Choosing moments to bound the energy of phthalimide in the Hubbard model

The molecule is C₈H₅NO₂, with the SMILES O=C1NC(=O)c2ccccc21. Its 11 heavy atoms, numbered in that order, have one π orbital each, and the 12 bonds are 1–2–3–4–5, 6–7–8–9–10–11, 2–11, 4–6 and 6–11. The Hamiltonian is H = −t Σ hᵢⱼ + Σ εᵢnᵢ + U Σ nᵢ↑nᵢ↓, where hᵢⱼ = Σσ (c†ᵢσ cⱼσ + h.c.) hops along a bond. Here t = 1 and U = 8, so energies are in units of t. The site energy εᵢ is −1 on oxygens 1 and 5, −5.5 on nitrogen 3, and 0 elsewhere.

E₀ is the lowest energy of this finite lattice model with 12 π electrons. Which of nine families of constraints raise a lower bound on it most?

Bounds are rounded outwards (lower ones down, upper ones up), and in the table of candidates, shares between 1.5% and 2% are rounded down. Unless stated otherwise, gaps and percentages come from the printed numbers.

The Hückel levels are −5.8671, −2.2164, −1.7746, −1.5494, −1 (twice), 0.1859, 0.7203, 1.3604, 1.4126 and 2.2283, so 12 free electrons close a shell below a gap of 1.1859, at a total of −26.82. With the interaction, the best determinant found, which breaks spin symmetry with |n↑ − n↓| up to 0.96, gives E₀ ≤ −7.8255, and a Lanczos vector of spin 0 over 213,444 determinants gives E₀ ≤ −8.7338. Their difference, 0.9083, serves as the correlation energy.

A ground state makes the matrix ⟨A†B⟩ positive semidefinite for A, B in any list of operators, and has ⟨A†(Σnᵢ − 12)⟩ = 0, so the least ⟨H⟩ under these conditions is a lower bound. The first list has 1, cᵢσ, nᵢ, nᵢ↑nᵢ↓, cᵢ↑cᵢ↓, the spins Sᵢ and their adjoints. Averaging over spin rotations and the symmetry (1↔5, 2↔4, 6↔11, 7↔10, 8↔9) leaves 217 unknown moments, and the bound is −18.2393. No state has the optimal moments found. They make atom 2 empty, single and double with probabilities p₀ = 0.000, p₁ = 1.000 and p₂ = 0.000, for which Cauchy–Schwarz limits √(⟨h₁₂⟩² + ⟨h₂₃⟩² + ⟨h₂,₁₁⟩²) to √(8p₁)(√p₀ + √p₂) = 0.00, yet they have √(1.757² + 0.379² + 0.837²) = 1.98.

At atom 2 the equations of motion are
  [c₂↑, H] = −c₁↑ − c₃↑ − c₁₁↑ + 8n₂↓c₂↑,
  [n₂↓c₂↑, H] = 8n₂↓c₂↑ − (n₂↓c₁↑ − S⁻₂c₁↓ + c†₁↓c₂↑c₂↓) − (n₂↓c₃↑ − S⁻₂c₃↓ + c†₃↓c₂↑c₂↓) − (n₂↓c₁₁↑ − S⁻₂c₁₁↓ + c†₁₁↓c₂↑c₂↓).
They suggest some of these nine candidates, each taken together with adjoints, spin-rotated images and i ↔ j:
- Hubbard operators: nᵢ↓cᵢ↑ on the 11 atoms
- bond hops: c†ᵢσ cⱼσ′ on the 12 bonds
- spin-dressed electrons: Sᶻᵢcⱼ↑ + S⁻ᵢcⱼ↓ on the 12 bonds
- pair-dressed holes: c†ⱼ↓cᵢ↑cᵢ↓ on the 12 bonds
- exchange operators: Sᵢ·Sⱼ on the 12 bonds
- spin twists: Sᵢ×Sⱼ on the 12 bonds
- distant spin dressings: Sᶻᵢcₖ↑ + S⁻ᵢcₖ↓ on the 17 pairs i, k two bonds apart
- distant charge dressings: nᵢcₖ↑ on the 17 pairs i, k two bonds apart
- two-site density matrices: ρ ⪰ 0 on the 12 bonds

Each round tries every candidate left. The table gives the share of the remaining gap that it closes, and the best is kept. A row ends when its family is kept, and too large means over 3500 moments. We stop after six rounds. Figures for sets whose bounds aren't printed use unrounded values.

candidate | round 1 | round 2 | round 3 | round 4 | round 5 | round 6
Hubbard operators | 89%
bond hops | 84% | 6% | 13% | 1.8% | 3%
spin-dressed electrons | 0% | 55%
pair-dressed holes | 60% | 4% | 2% | 4%
exchange operators | 0% | 0% | 0% | <0.1% | <0.1% | 0.1%
spin twists | 0% | 0% | 30% | 3% | 3% | 5%
distant spin dressings | 0% | 17% | 50%
distant charge dressings | 1% | 1% | 1% | 2% | too large | too large
two-site density matrices | 49% | 0.1% | 0.5% | 1% | 1.7% | 1%

round | added | moments | largest block | seconds for the kept set | E₀ ≥ | gap/correlation energy
1 | Hubbard operators | 302 | 12 | 0.1 | −9.7928 | 117%
2 | spin-dressed electrons | 647 | 24 | 0.7 | −9.2061 | 52%
3 | distant spin dressings | 1497 | 41 | 3.8 | −8.9698 | 26%
4 | pair-dressed holes | 2295 | 53 | 11 | −8.9605 | 25%
5 | bond hops | 2510 | 53 | 14 | −8.9527 | 24%
6 | spin twists | 2591 | 53 | 14 | −8.9421 | 23%

The spin-dressed electrons work together with the Hubbard operators: they raise the bound by under 0.001 in round 1, but by 0.5867 in round 2. Once the Hubbard operators are in, the gain from bond hops falls from 7.995 to 0.060. Leaving one family out of the final set multiplies its gap by 3.5 (Hubbard operators), 3.5 (spin-dressed electrons), 1.39 (distant spin dressings), 1.07 (pair-dressed holes), 1.05 (bond hops) and 1.05 (spin twists).

Here are some uncertified moments of the optima found, beside the symmetry-averaged trial state's. Spin correlations are left out where the energy needn't fix them yet.

moment | round 1 | round 2 | round 6 | trial state
⟨n₁⟩ | 1.016 | 1.023 | 1.025 | 1.023
⟨n₂⟩ | 1.007 | 1.012 | 1.012 | 1.010
⟨n₃⟩ | 1.884 | 1.910 | 1.912 | 1.926
⟨n₆⟩ | 1.019 | 1.005 | 1.005 | 1.003
⟨n₇⟩ | 1.009 | 1.002 | 1.002 | 1.000
⟨n₁↑n₁↓⟩ | 0.033 | 0.040 | 0.043 | 0.042
⟨n₂↑n₂↓⟩ | 0.056 | 0.063 | 0.061 | 0.058
⟨n₃↑n₃↓⟩ | 0.885 | 0.911 | 0.912 | 0.927
⟨n₆↑n₆↓⟩ | 0.070 | 0.057 | 0.056 | 0.052
⟨n₇↑n₇↓⟩ | 0.048 | 0.042 | 0.042 | 0.039
⟨h₁₂⟩ | 0.820 | 0.815 | 0.829 | 0.856
⟨h₂₃⟩ | 0.491 | 0.417 | 0.409 | 0.376
⟨h₂,₁₁⟩ | 0.702 | 0.613 | 0.524 | 0.449
⟨h₆₇⟩ | 0.737 | 0.686 | 0.668 | 0.624
⟨h₆,₁₁⟩ | 0.706 | 0.641 | 0.634 | 0.606
⟨S₁·S₂⟩ | – | −0.563 | −0.566 | −0.605
⟨S₂·S₃⟩ | – | −0.019 | −0.016 | −0.010
⟨S₂·S₁₁⟩ | – | −0.358 | −0.228 | −0.195
⟨S₆·S₇⟩ | – | −0.457 | −0.383 | −0.379

The mean occupations per one-electron orbital, each rounded on its own, are:

level | round 1 | round 2 | round 6 | trial state
−5.8671 | 1.989 | 1.983 | 1.984 | 1.988
−2.2164 | 1.767 | 1.674 | 1.626 | 1.616
−1.7746 | 1.528 | 1.507 | 1.493 | 1.484
−1.5494 | 1.473 | 1.481 | 1.478 | 1.460
−1.0000 | 1.354 | 1.350 | 1.361 | 1.311
0.1859 | 0.807 | 0.781 | 0.739 | 0.726
0.7203 | 0.623 | 0.617 | 0.614 | 0.652
1.3604 | 0.441 | 0.479 | 0.492 | 0.536
1.4126 | 0.405 | 0.442 | 0.474 | 0.524
2.2283 | 0.259 | 0.336 | 0.377 | 0.391

With the multipliers checked in interval arithmetic, the families kept give −8.9421 ≤ E₀ ≤ −8.7338.